Local energies for the quantum dimer model on a graph of ten sites and 18 bonds

The bonds ⟨ij⟩ are 1–2, 1–3, 2–3, 2–4, 3–4, 3–5, 3–6, 3–7, 4–6, 4–8, 5–7, 5–8, 6–7, 7–8, 7–9, 7–10, 8–10, 9–10. The states are the coverings of all sites by disjoint bonds. Each way of re-pairing two dimers has amplitude −t, and adds v to the energy of the covering that allows it. Enclose the lowest eigenvalue E₀ for
  (a) t = 2; v = −3
  (b) t = 3; v = −2
  (c) t = 3; v = 5

Bounds are rounded outwards (lower ones down, upper ones up). Percentages come from the rounded numbers as printed.

(a) No off-diagonal element is positive, so by Perron–Frobenius some ground state is nonnegative and has every symmetry. Up to the site permutation (1 9)(2 10)(3 7)(4 8)(5 6), the amplitudes (with their weights) are ψ₁ on [1–2 3–4 5–8 6–7 9–10] (2), ψ₂ on [1–2 3–5 4–6 7–9 8–10] (2), ψ₃ on [1–2 3–5 4–8 6–7 9–10] (1), ψ₄ on [1–2 3–6 4–8 5–7 9–10] (1), ψ₅ on [1–2 3–7 4–6 5–8 9–10] (1). The weight w counts the configurations that share an amplitude. H is symmetric for the squared norm Σ wψ², and ⟨H⟩ = Σ wψ(Hψ)/Σ wψ². On the amplitudes, H acts as
  (Hψ)₁ = −9ψ₁ − 2ψ₂ − 2ψ₃ − 2ψ₅
  (Hψ)₂ = −2ψ₁ − 3ψ₂
  (Hψ)₃ = −4ψ₁ − 9ψ₃ − 2ψ₄
  (Hψ)₄ = −2ψ₃ − 3ψ₄
  (Hψ)₅ = −4ψ₁ − 6ψ₅
The row sums are −15, −5, −15, −5, −10, so E₀ ≥ −15 (Gershgorin).

For any positive ψ, the lowest level is a weighted average of the entry-by-entry ratios Hψ/ψ, as the overlap of ψ with that nonnegative ground state shows. So the least ratio is a lower bound (Barta), while ⟨H⟩ is an upper bound. ψ = (5, 1, 6, 2, 3) gives Hψ = (−65, −13, −78, −18, −38), with ratios of about −13, −13, −13, −9, −12.67. The least gives E₀ ≥ −13, and ⟨H⟩ = (−650 − 26 − 468 − 36 − 114)/(50 + 2 + 36 + 4 + 9) = −1294/101 ≤ −12.8118.

ψ = (72, 15, 83, 17, 42) gives Hψ = (−928, −189, −1069, −217, −540), with ratios of about −12.89, −12.6, −12.88, −12.76, −12.86. The least gives E₀ ≥ −116/9 ≥ −12.8889, and ⟨H⟩ = (−133632 − 5670 − 88727 − 3689 − 22680)/(10368 + 450 + 6889 + 289 + 1764) ≤ −12.8743.

Hence −12.8889 ≤ E₀ ≤ −12.8743, a gap of 0.38% of the trial energy's depth below the best unsymmetrized configuration (at −9). Numerically (uncertified) E₀ ≈ −12.8746, so the lower bound has 98% of the slack.

(b) Now
  (Hψ)₁ = −6ψ₁ − 3ψ₂ − 3ψ₃ − 3ψ₅
  (Hψ)₂ = −3ψ₁ − 2ψ₂
  (Hψ)₃ = −6ψ₁ − 6ψ₃ − 3ψ₄
  (Hψ)₄ = −3ψ₃ − 2ψ₄
  (Hψ)₅ = −6ψ₁ − 4ψ₅
The row sums are −15, −5, −15, −5, −10, so E₀ ≥ −15.

ψ = (3, 1, 3, 1, 2) gives Hψ = (−36, −11, −39, −11, −26), with ratios −12, −11, −13, −11, −13. The least gives E₀ ≥ −13, and ⟨H⟩ = (−216 − 22 − 117 − 11 − 52)/(18 + 2 + 9 + 1 + 4) = −209/17 ≤ −12.2941.

ψ = (7, 2, 8, 3, 5) gives Hψ = (−87, −25, −99, −30, −62), with ratios of about −12.43, −12.5, −12.375, −10, −12.4. The least gives E₀ ≥ −25/2 = −12.5, and ⟨H⟩ = (−1218 − 100 − 792 − 90 − 310)/(98 + 8 + 64 + 9 + 25) = −1255/102 ≤ −12.3039.

ψ = (72, 21, 79, 23, 52) gives Hψ = (−888, −258, −975, −283, −640), with ratios of about −12.33, −12.29, −12.34, −12.30, −12.31. The least gives E₀ ≥ −975/79 ≥ −12.3418, and ⟨H⟩ = (−127872 − 10836 − 77025 − 6509 − 33280)/(10368 + 882 + 6241 + 529 + 2704) ≤ −12.3297.

Hence −12.3418 ≤ E₀ ≤ −12.3297, a gap of 0.19% of the trial energy's depth below the best unsymmetrized configuration (at −6). Numerically E₀ ≈ −12.3298, so the lower bound has over 99% of the slack.

(c) Now
  (Hψ)₁ = 15ψ₁ − 3ψ₂ − 3ψ₃ − 3ψ₅
  (Hψ)₂ = −3ψ₁ + 5ψ₂
  (Hψ)₃ = −6ψ₁ + 15ψ₃ − 3ψ₄
  (Hψ)₄ = −3ψ₃ + 5ψ₄
  (Hψ)₅ = −6ψ₁ + 10ψ₅
The row sums are 6, 2, 6, 2, 4, so E₀ ≥ 2.

ψ = (3, 5, 3, 5, 3) gives Hψ = (12, 16, 12, 16, 12), with ratios 4, 3.2, 4, 3.2, 4. The least gives E₀ ≥ 16/5 = 3.2, and ⟨H⟩ = (72 + 160 + 36 + 80 + 36)/(18 + 50 + 9 + 25 + 9) = 128/37 ≤ 3.4595.

ψ = (7, 13, 7, 13, 7) gives Hψ = (24, 44, 24, 44, 28), with ratios of about 3.43, 3.38, 3.43, 3.38, 4. The least gives E₀ ≥ 44/13 ≥ 3.3846, and ⟨H⟩ = (336 + 1144 + 168 + 572 + 196)/(98 + 338 + 49 + 169 + 49) = 2416/703 ≤ 3.4367.

ψ = (41, 78, 42, 80, 38) gives Hψ = (141, 267, 144, 274, 134), with ratios of about 3.44, 3.42, 3.43, 3.425, 3.53. The least gives E₀ ≥ 89/26 ≥ 3.4230, and ⟨H⟩ = (11562 + 41652 + 6048 + 21920 + 5092)/(3362 + 12168 + 1764 + 6400 + 1444) ≤ 3.4321.

Hence 3.4230 ≤ E₀ ≤ 3.4321, a gap of 0.58% of the trial energy's depth below the best unsymmetrized configuration (at 5). Numerically E₀ ≈ 3.43190, so the lower bound has 98% of the slack.